Four strictly correlated electrons in a row of two Gaussian dots

On a continuous line, the density ρ is a sum of normalized peaks, with weights 2.25 for exp(−0.25x²) and 1.75 for exp(−(x − 2)²). Pairs at distance d repel with w = exp(−d/5)/d. V is the least mean repulsion of any plan, a joint distribution of the four positions with density ρ.

Bounds on the repulsion are rounded outwards (lower ones down, upper ones up), but the terms of a sum to the nearest. Gaps come from the printed numbers.

Let N(x) be the mean number to the left of x. For falling, convex w, Seidl's plan is optimal (Colombo, De Pascale and Di Marino): draw t uniformly from (0, 1), and put the electrons where N(x) = t, t + 1, t + 2 and t + 3. It keeps the count in every interval as steady as whole numbers allow. Here the electrons' territories meet at x = −0.20, 1.17 and 2.04.

To bound its energy, cut t into K equal slices. Since w is convex, a pair's mean repulsion in a slice is at least w at its mean distance (Jensen), and at most the chord of w there, drawn across all distances that the positions' ranges allow (w at the least, if they are unbounded). For K = 5, with the chords from unrounded positions:
t | ranges of the positions | mean positions | repulsion ≥ | ≤
0 to 0.2 | −∞ to −1.91, −0.20 to 0.11, 1.17 to 1.37, 2.04 to 2.21 | −2.560, −0.045, 1.270, 2.127 | 0.240 + 0.121 + 0.084 + 0.585 + 0.298 + 0.983 ≥ 2.31 | 2.67
0.2 to 0.4 | −1.91 to −1.31, 0.11 to 0.41, 1.37 to 1.55, 2.21 to 2.40 | −1.582, 0.258, 1.460, 2.305 | 0.376 + 0.179 + 0.118 + 0.654 + 0.324 + 0.999 ≥ 2.65 | 2.80
0.4 to 0.6 | −1.31 to −0.88, 0.41 to 0.69, 1.55 to 1.72, 2.40 to 2.63 | −1.09, 0.55, 1.63, 2.51 | 0.439 + 0.213 + 0.135 + 0.746 + 0.345 + 0.953 ≥ 2.83 | 2.99
0.6 to 0.8 | −0.88 to −0.52, 0.69 to 0.94, 1.72 to 1.88, 2.63 to 2.95 | −0.70, 0.82, 1.80, 2.77 | 0.485 + 0.243 + 0.144 + 0.839 + 0.347 + 0.849 ≥ 2.90 | 3.07
0.8 to 1 | −0.52 to −0.20, 0.94 to 1.17, 1.88 to 2.04, 2.95 to ∞ | −0.36, 1.06, 1.96, 3.31 | 0.530 + 0.271 + 0.131 + 0.928 + 0.283 + 0.565 ≥ 2.70 | 3.30

Averaging over the slices, with the last upper bound standing for V in gap/V:
K | V ≥ | V ≤ | gap/V | time
1 | 2.59 | no bound | – | 0.01 s
2 | 2.64 | 4.56 | 71% | 0.01 s
5 | 2.678 | 2.966 | 11% | 0.02 s
20 | 2.6910 | 2.7156 | 0.91% | 0.08 s
100 | 2.69261 | 2.69473 | 0.079% | 0.4 s
500 | 2.692786 | 2.693031 | 0.0091% | 2 s

The dual certificate is the Kantorovich potential u, whose slope at x is the leftward force from the other electrons when one is at x. With u(−∞) = 0, uncertified and from unrounded positions:
x | ρ | N(x) | the others | u′ | u
−3.5 | 0.030 | 0.015 | −0.2, 1.2, 2.1 | 0.13 | 0.30
−3 | 0.067 | 0.038 | −0.1, 1.2, 2.1 | 0.18 | 0.38
−2.5 | 0.13 | 0.087 | −0.1, 1.3, 2.1 | 0.25 | 0.48
−2 | 0.23 | 0.177 | 0.1, 1.3, 2.2 | 0.34 | 0.63
−1.5 | 0.36 | 0.325 | 0.3, 1.5, 2.3 | 0.45 | 0.83
−1 | 0.49 | 0.539 | 0.6, 1.7, 2.6 | 0.57 | 1.08
−0.5 | 0.60 | 0.814 | 1.0, 1.9, 3.0 | 0.68 | 1.39
0 | 0.65 | 1.129 | −2.2, 1.3, 2.2 | 0.59 | 1.73
0.5 | 0.70 | 1.466 | −1.2, 1.6, 2.5 | 0.70 | 2.04
1 | 0.86 | 1.848 | −0.4, 1.9, 3.1 | 0.92 | 2.45
1.5 | 1.1 | 2.345 | −1.4, 0.3, 2.3 | 0.57 | 2.83
2 | 1.2 | 2.948 | −0.3, 1.1, 3.4 | −0.97 | 2.81
2.5 | 0.90 | 3.494 | −1.1, 0.5, 1.6 | −1.61 | 2.02
3 | 0.43 | 3.824 | −0.5, 1.0, 1.9 | −1.11 | 1.33
3.5 | 0.13 | 3.955 | −0.3, 1.1, 2.0 | −0.65 | 0.90

Moving the peaks, with their shapes fixed (K = 200):
centres | V ≥ | V ≤
0, 1 | 3.65349 | 3.65433
0, 1.5 | 3.18246 | 3.18334
0, 3 | 1.91690 | 1.91751
0, 4 | 1.48091 | 1.48144